Building the Kantorovich potential of six electrons on 12 sites of a triangular lattice

A finite lattice model has six electrons, at most one per site. Along two unit vectors at 60°, the sites are A (3,0), B (3,1), C (2,2), D (3,2), E (2,3), F (3,3), G (1,4), H (2,4), J (3,4), K (0,5), L (2,5), M (3,5):

   A
    B
   C D
    E F
   G H J
  K   L M

The gate-screened pair energy 200(1/r − 1/√(r² + 36)) is rounded to w = 167, 83, 68, 45, 37, 29, 27, 22, 19, 17, 14 at squared distances r² = 1, 3, 4, 7, 9, 12, 13, 16, 19, 21, 25. The mean occupations are ρ = A 0.4, B 0.55, C 0.45, D 0.7, E 0.35, F 0.55, G 0.65, H 0.35, J 0.45, K 0.4, L 0.4, M 0.75. A plan is a mixture of configurations (lists of occupied sites) with these means, and V is the least mean repulsion of any plan. No quantum state with these occupations has less.

The pair energies are
    B   C   D   E   F   G   H   J   K   L   M
A 167  83  68  45  37  29  27  22  19  17  14
B     167 167  83  68  45  45  37  27  27  22
C         167 167  83  83  68  45  45  37  27
D             167 167  68  83  68  37  45  37
E                 167 167 167  83  68  68  45
F                      83 167 167  45  83  68
G                         167  68 167  83  45
H                             167  83 167  83
J                                  45 167 167
K                                      68  37
L                                         167

Given any potential u on the sites, call a configuration's repulsion minus its sum of u its net energy. If c is the lowest of the 924 net energies, averaging gives V ≥ c + Σ u_i ρ_i. Start from the Hartree potential Σ_{j≠i} w_ij ρ_j, rounded: u = A 276, B 425, C 497, D 509, E 640, F 555, G 448, H 621, J 531, K 330, L 479, M 324. The lowest is ADEJKL, with c = 987 − 276 − 509 − 640 − 531 − 330 − 479 = −1778, so V ≥ −1778 + 2767.45 = 989.45.

If every lowest configuration has at most k electrons in a set S, but ρ(S) > k, raising u on S by δ gains δ(ρ(S) − k), until a fuller configuration ties. Each step scans many sets for an S with a large gain. It lists the configurations that are lowest, then one that ties with them soonest and its present net energy.
1. S = DFGM has ρ = 2.65 but gets 1 from ADEJKL. ADEHKM has 2 there, at 980 − 276 − 509 − 640 − 621 − 330 − 324 = −1720, so δ = 58. Now u = (276, 425, 497, 567, 640, 613, 506, 621, 531, 330, 479, 382), c = −1836, V ≥ 1085.15.
2. S = BDGJKM has ρ = 3.5 but gets 3 from ADEHKM, ADEJKL, BEFHKM. BDEJKL has 4 there, at 1157 − 425 − 567 − 640 − 531 − 330 − 479 = −1815, so δ = 21. Now u = (276, 446, 497, 588, 640, 613, 527, 621, 552, 351, 479, 403), c = −1899, V ≥ 1095.65.
3. S = ABCDGKLM has ρ = 4.3 but gets at most 4 from ADEHKM, ADEJKL, BDEJKL, BEFHKM. BDFGLM has 5 there, at 1175 − 446 − 588 − 613 − 527 − 479 − 403 = −1881, so δ = 18. Now u = (294, 464, 515, 606, 640, 613, 545, 621, 552, 369, 497, 421), c = −1971, V ≥ 1101.05.
4. S = CDGK has ρ = 2.2 but gets 2 from ADEHKM, ADEJKL, BDEJKL, BDFGLM. ACDGJL has 3 there, at 1050 − 294 − 515 − 606 − 545 − 552 − 497 = −1959, so δ = 12. Now u = (294, 464, 527, 618, 640, 613, 557, 621, 552, 381, 497, 421), c = −1995, V ≥ 1103.45.
5. S = CEFGJKM has ρ = 3.6 but gets 3 from ACDGJL, ADEHKM, ADEJKL, BDEJKL, BDFGLM. BCFHKM has 4 there, at 1035 − 464 − 527 − 613 − 621 − 381 − 421 = −1992, so δ = 3. Now u = (294, 464, 530, 618, 643, 616, 560, 621, 555, 384, 497, 424), c = −2004, V ≥ 1105.25.
6. S = GK has ρ = 1.05 but gets 1 from ACDGJL, ADEHKM, ADEJKL, BCFHKM, BDEJKL, BDFGLM. BDFGKM has 2 there, at 1083 − 464 − 618 − 616 − 560 − 384 − 424 = −1983, so δ = 21. Now u = (294, 464, 530, 618, 643, 616, 581, 621, 555, 405, 497, 424), c = −2025, V ≥ 1106.3.
7. S = EFGHJ has ρ = 2.35 but gets 2 from ACDGJL, ADEHKM, ADEJKL, BCFHKM, BDEJKL, BDFGKM, BDFGLM. ADEGJL has 3 there, at 1165 − 294 − 618 − 643 − 581 − 555 − 497 = −2023, so δ = 2. Now u = (294, 464, 530, 618, 645, 618, 583, 623, 557, 405, 497, 424), c = −2029, V ≥ 1107.
8. S = DFHJ has ρ = 2.05 but gets 2 from ACDGJL, ADEGJL, ADEHKM, ADEJKL, BCFHKM, BDEJKL, BDFGKM, BDFGLM. CDFHKM has 3 there, at 1197 − 530 − 618 − 618 − 623 − 405 − 424 = −2021, so δ = 8. Now u = (294, 464, 530, 626, 645, 626, 583, 631, 565, 405, 497, 424), c = −2045, V ≥ 1107.4.
9. S = BCDEFGHJ has ρ = 4.05 but gets at most 4 from ACDGJL, ADEGJL, ADEHKM, ADEJKL, BCFHKM, BDEJKL, BDFGKM, BDFGLM, CDFHKM. BDFGHM has 5 there, at 1315 − 464 − 626 − 626 − 583 − 631 − 424 = −2039, so δ = 6. Now u = (294, 470, 536, 632, 651, 632, 589, 637, 571, 405, 497, 424), c = −2069, V ≥ 1107.7.
10. S = JM has ρ = 1.2 but gets 1 from ACDGJL, ADEGJL, BCFHKM, BDEJKL, BDFGHM, BDFGKM, BDFGLM, CDFHKM. ADEGJM has 2 there, at 1093 − 294 − 632 − 651 − 589 − 571 − 424 = −2068, so δ = 1. Now u = (294, 470, 536, 632, 651, 632, 589, 637, 572, 405, 497, 425), c = −2070, V ≥ 1107.9.

The lowest configurations can now be mixed into ρ, and such a plan attains the bound:
probability | configuration | repulsion | sum of u
0.3 | BCFHKM | 1035 | 3105
0.15 | ADEGJL | 1165 | 3235
0.15 | ADEGJM | 1093 | 3163
0.15 | BDFGLM | 1175 | 3245
0.1 | ACDGJL | 1050 | 3120
0.05 | BDEGJM | 1269 | 3339
0.05 | BDFGKM | 1083 | 3153
0.05 | CDFHKM | 1197 | 3267
Hence V = 0.3·1035 + 0.15·1165 + 0.15·1093 + 0.15·1175 + 0.1·1050 + 0.05·1269 + 0.05·1083 + 0.05·1197 = 1107.9, which is 275.65 below the mean field, Σ_{i<j} w_ij ρ_i ρ_j ≈ 1383.55. Relative to that 275.65, the gap was 43% initially, 4.4% after step 2, 0.96% after step 5, 0.18% after step 8 and 0.073% after step 9.

A state with this density exceeds V by its mean net energy above c. The next configurations are BDEHKM (1 above), BCFGHM (2 above), BDEGJL (2 above), CDFGLM (2 above), ADFGHM (4 above) and BDEJKM (5 above), which ties with one other. So any state with this density, quantum or classical, whose repulsion is at most 1108 has at least 90% of its probability on the ten lowest ones.